Certified bond orders and charges of a 10-site piece of the triangular lattice in the attractive Hubbard model

The sites, with one orbital each, lie on a triangular grid:

     1       2
       3   4   5
 6   7       8
   9  10

The 13 nearest-neighbour bonds are 3–4–5, 6–7, 9–10, 1–3, 2–4, 2–5, 3–7, 4–8, 5–8, 6–9, 7–9 and 7–10. The Hamiltonian is H = −t Σ hᵢⱼ + U Σ nᵢ↑nᵢ↓, where hᵢⱼ = Σσ (c†ᵢσ cⱼσ + h.c.) hops along a bond. Here t = −1 and U = −2, so energies are in units of |t|.

Consider the lowest state of this finite lattice model with 12 electrons and total spin S = Sᶻ = 0, or the equal mixture if there are several. We bound its expectation values of 12 local operators X, such as h₃₄, n₁, n₃↑n₃↓ and S₁·S₃. A bond's order is ⟨hᵢⱼ⟩/2.

Bounds are rounded outwards (lower ones down, upper ones up, after a tiny safety margin that can shift even round values). Ratios and percentages come from the printed numbers.

The one-electron levels are −2.137, −1.562, −1.382, −1, −0.431, 0 (twice), 1.101, 2.562 and 2.850, so 12 free electrons leave an open shell, with two in the two orbitals at 0. A Lanczos vector of spin 0 over 44,100 determinants shows that the lowest singlet has ⟨H⟩ ≤ −21.3783, against −20.9774 for the best determinant found, a correlation energy of 0.4009. So that singlet's ⟨X⟩ lies between the least and greatest values over all moments that obey its ceiling on ⟨H⟩, make ⟨A†B⟩ a positive semidefinite matrix, and have ⟨A†Z⟩ = 0 for Z = Σnᵢ − 12 and the total Sᶻ and S⁺. They are also invariant under spin rotations and the eight permutations of the sites that preserve H. A and B run over 1, cᵢσ, nᵢ, nᵢ↑nᵢ↓, cᵢ↑cᵢ↓ and the spins Sᵢ and the families below, together with adjoints, spin-rotated images and i ↔ j.

level | added | moments | ⟨H⟩ ≥ | room under the ceiling | room/correlation energy | seconds for all X
1 | nᵢ↓cᵢ↑ on the 10 sites | 172 | −21.8967 | 0.5184 | 129% | 1.4
2 | c†ⱼ↓cᵢ↑cᵢ↓ on the 13 bonds; nᵢcⱼ↑ on the 13 bonds | 649 | −21.5008 | 0.1225 | 31% | 8.7
3 | c†ᵢσ cⱼσ′ and cᵢσ cⱼσ′ on the 13 bonds; c†ₖ↓cᵢ↑cᵢ↓ on the 11 pairs i, k two bonds apart; nᵢcₖ↑ on the 11 pairs i, k two bonds apart; Sᶻᵢcⱼ↑ + S⁻ᵢcⱼ↓ on the 13 bonds | 1980 | −21.3953 | 0.0170 | 4.2% | 140
4 | stationarity conditions, ⟨[H, A†B]⟩ = 0, true of any eigenstate, for A and B of the form cᵢ↑ or nᵢ↓cᵢ↑ | 1980 | −21.3945 | 0.0162 | 4.0% | 150

Each end of each interval on ⟨X⟩ has its own verified certificate.

X | level 1 | level 2 | level 3 | level 4 | symmetry-averaged trial state
h₁₃ | [−1.96, −0.35] | [−1.81, −1.00] | [−1.641, −1.340] | [−1.542, −1.442] | −1.513
h₂₄ | [−1.16, −0.51] | [−1.02, −0.71] | [−0.9285, −0.8133] | [−0.8822, −0.8599] | −0.8750
h₂₅ | [−1.24, −0.63] | [−1.11, −0.81] | [−1.0212, −0.9099] | [−0.9785, −0.9551] | −0.9701
h₃₄ | [−1.23, −0.15] | [−1.01, −0.44] | [−0.827, −0.611] | [−0.746, −0.686] | −0.709
h₄₅ | [−1.46, −0.49] | [−1.29, −0.85] | [−1.157, −0.997] | [−1.098, −1.056] | −1.081
h₃₄ − h₁₃ | [−0.71, 1.74] | [0.06, 1.32] | [0.537, 1.009] | [0.700, 0.854] | 0.804
n₁ | [0.10, 1.98] | [0.79, 1.78] | [1.166, 1.544] | [1.268, 1.430] | 1.382
n₃ | [0.20, 1.66] | [0.46, 1.25] | [0.670, 0.969] | [0.778, 0.851] | 0.805
n₁↑n₁↓ | [−0.01, 0.98] | [0.25, 0.82] | [0.441, 0.658] | [0.505, 0.585] | 0.558
n₃↑n₃↓ | [−0.01, 0.74] | [0.07, 0.47] | [0.163, 0.313] | [0.214, 0.252] | 0.228
S₁·S₃ | [−0.45, 0.45] | [−0.34, 0.34] | [−0.1941, −0.1169] | [−0.1610, −0.1464] | −0.1556
S₃·S₄ | [−0.43, 0.43] | [−0.34, 0.34] | [−0.0637, −0.0258] | [−0.0548, −0.0331] | −0.0422

Level 2 proves that ⟨h₃₄⟩ > ⟨h₁₃⟩. Subtracting level 4's intervals of h₃₄ and h₁₃ would give [0.696, 0.856], 1.04 times as wide as bounding the difference itself. Stationarity narrows the intervals by 43% for S₃·S₄ up to 81% for S₁·S₃.

A worse trial state raises the ceiling. At level 3 the interval for h₁₃ then grows like this:

ceiling raised by | room | interval | width/√room
0 | 0.0170 | [−1.641, −1.340] | 2.3
0.02 | 0.0370 | [−1.698, −1.254] | 2.3
0.05 | 0.0670 | [−1.752, −1.156] | 2.3
0.3 | 0.3170 | [−1.925, −0.640] | 2.3

From the first row to the third, the width goes as the room to the power 0.50, near the ½ expected if the least energy at fixed ⟨X⟩ is quadratic in ⟨X⟩.